Barta's bound for the XY model on a polyhedron of 20 triangles and 3 quadrilaterals

For 15 spins 1/2, H = Σ (−SᵢˣSⱼˣ − SᵢʸSⱼʸ) over 36 bonds: the path 1–2–…–15, 1–4, 1–5, 2–5, 2–7, 2–14, 2–15, 3–15, 4–9, 4–12, 4–15, 5–7, 5–9, 6–9, 7–10, 7–14, 8–10, 9–12, 10–12, 10–14, 11–14, 12–15, 13–15. Bound the lowest energy E with total Sᶻ = 1/2, and the step from E to the lowest energy with Sᶻ = 3/2.

Bounds are rounded outwards (lower ones down, upper ones up) unless marked “about”, and the stars' minima are rounded down. Errors and the step's range come from the printed bounds.

Every exchange element is −1/2, though the graph has odd loops, so E ≥ min Hψ/ψ for any ψ > 0 on the 6435 configurations with 7 spins down. If a counts antiparallel bonds, ψ = 1 has Hψ/ψ = −0.5a. As a is at most 26 and averages 36×2×7×8/(15×14) = 96/5, −13 ≤ E ≤ −9.600.

Take ψ = tᵃ with t = 1.11. Exchanging an antiparallel bond's spins adds −½t^(the change in a) to the diagonal energy. The worst configuration at each a:
a | configurations | down spins of the worst | Hψ/ψ
26 | 9 | {2,4,7,9,10,11,13} | −½(4t⁻¹ + 6t⁻² + 8t⁻³ + 4t⁻⁴ + 2t⁻⁵ + 2t⁻⁶) ≥ −9.607
25 | 48 | {2,4,5,8,10,11,13} | −½(t + 5t⁻¹ + 8t⁻² + 5t⁻³ + 4t⁻⁴ + 2t⁻⁵) ≥ −9.793
24 | 135 | {2,4,5,7,9,11,13} | −½(2t + 4 + 6t⁻¹ + 4t⁻² + 8t⁻³) ≥ −10.361
23 | 306 | {2,4,5,7,10,12,13} | −½(4t + 4 + 7t⁻¹ + 6t⁻² + 2t⁻³) ≥ −10.540
22 | 576 | {2,4,5,7,10,12,15} | −½(6t + 6 + 8t⁻¹ + 2t⁻²) ≥ −10.746
21 | 918 | {2,3,5,7,9,10,12} | −½(4t² + 5t + 3 + 8t⁻¹ + t⁻²) ≥ −10.749
20 | 1119 | {2,4,5,9,10,12,15} | −½(4t³ + 2t² + 4t + 4 + 4t⁻¹ + 2t⁻³) ≥ −10.721
19 | 1038 | {3,4,5,7,9,10,12} | −½(2t⁴ + 2t³ + 3t² + 7t + 1 + 2t⁻¹ + 2t⁻³) ≥ −10.751
18 | 789 | {1,3,6,9,10,11,12} | −½(t⁵ + 3t⁴ + 2t³ + t² + 6t + 2 + t⁻¹ + 2t⁻³) ≥ −10.615
17 | 576 | {1,4,5,7,9,10,12} | −½(t⁶ + t⁵ + 3t⁴ + 2t³ + t² + 5t + 1 + t⁻¹ + 2t⁻³) ≥ −10.496
16 | 396 | {3,4,5,9,10,11,12} | −½(2t⁵ + 4t⁴ + 4t³ + 2t² + 2t + 2t⁻¹) ≥ −10.700
15 | 270 | {1,3,4,8,9,10,12} | −½(t⁶ + 2t⁵ + 4t⁴ + 3t³ + t² + 4t) ≥ −10.544
14 | 150 | {1,4,5,9,10,11,12} | −½(2t⁶ + 4t⁵ + 4t⁴ + 2t³ + 2t) ≥ −10.755
13 | 66 | {1,4,5,6,9,11,12} | −½(3t⁶ + 5t⁵ + 2t⁴ + t³ + t² + t) ≥ −10.392
12 | 21 | {1,2,3,5,6,7,8} | −½(4t⁶ + 2t⁴ + 4t³ + 2t) ≥ −9.105
11 | 18 | {1…7} | −½(4t⁶ + 2t⁴ + 3t³ + 2t²) ≥ −8.543
So E ≥ −10.755. Raising t worsens the row a = 14, and lowering it a = 22. Numerically, those values of a hold 0.46% and 15% of the true state's weight.

For comparison, a star of d bonds with Sᶻ = m has its lowest level at −Δ/4 − ½√((d+1)²/4 + (Δ² − 1)m²) if |m| ≤ (d − 1)/2, where Δ = 0 is the zz coupling. Its polarized states, at Δd/4, lie higher. H is half the sum of the stars of 3 and 6 bonds around every site, with the minima −4/4 and −½√(3.5² − 1×0.5²), so E ≥ ½(−6×1 − 9×1.733) = −10.7985.

The eigenvector certifies −9.96353 ≤ E ≤ −9.96352. Barta's and Rayleigh's bounds, each optimized, with parameters counted after symmetry and errors relative to that upper end:
  tᵃ (1 parameter): −10.747 (7.9%) and −9.924 (0.40%)
  a factor per bond and site (6 parameters): −10.447 (4.9%) and −9.939 (0.25%)
  + pairs at distance 2 (14 parameters, 0.2 s): −10.113 (1.5%) and −9.96264 (0.0088%)
  + all pairs (15 parameters): −10.100 (1.4%) and −9.96290 (0.0062%)
Rayleigh's best t is about 1.115, and at its unrounded value Barta's bound is about −11.0.

With 6 spins down, such functions give [−9.775, −9.64102]. So by them alone the step lies between −9.775 + 9.9629 = 0.1879 and −9.64102 + 10.1 = 0.45898. That sector's eigenvector certifies [−9.64183, −9.64182], and the two eigenvectors narrow the difference to [0.32169, 0.32171].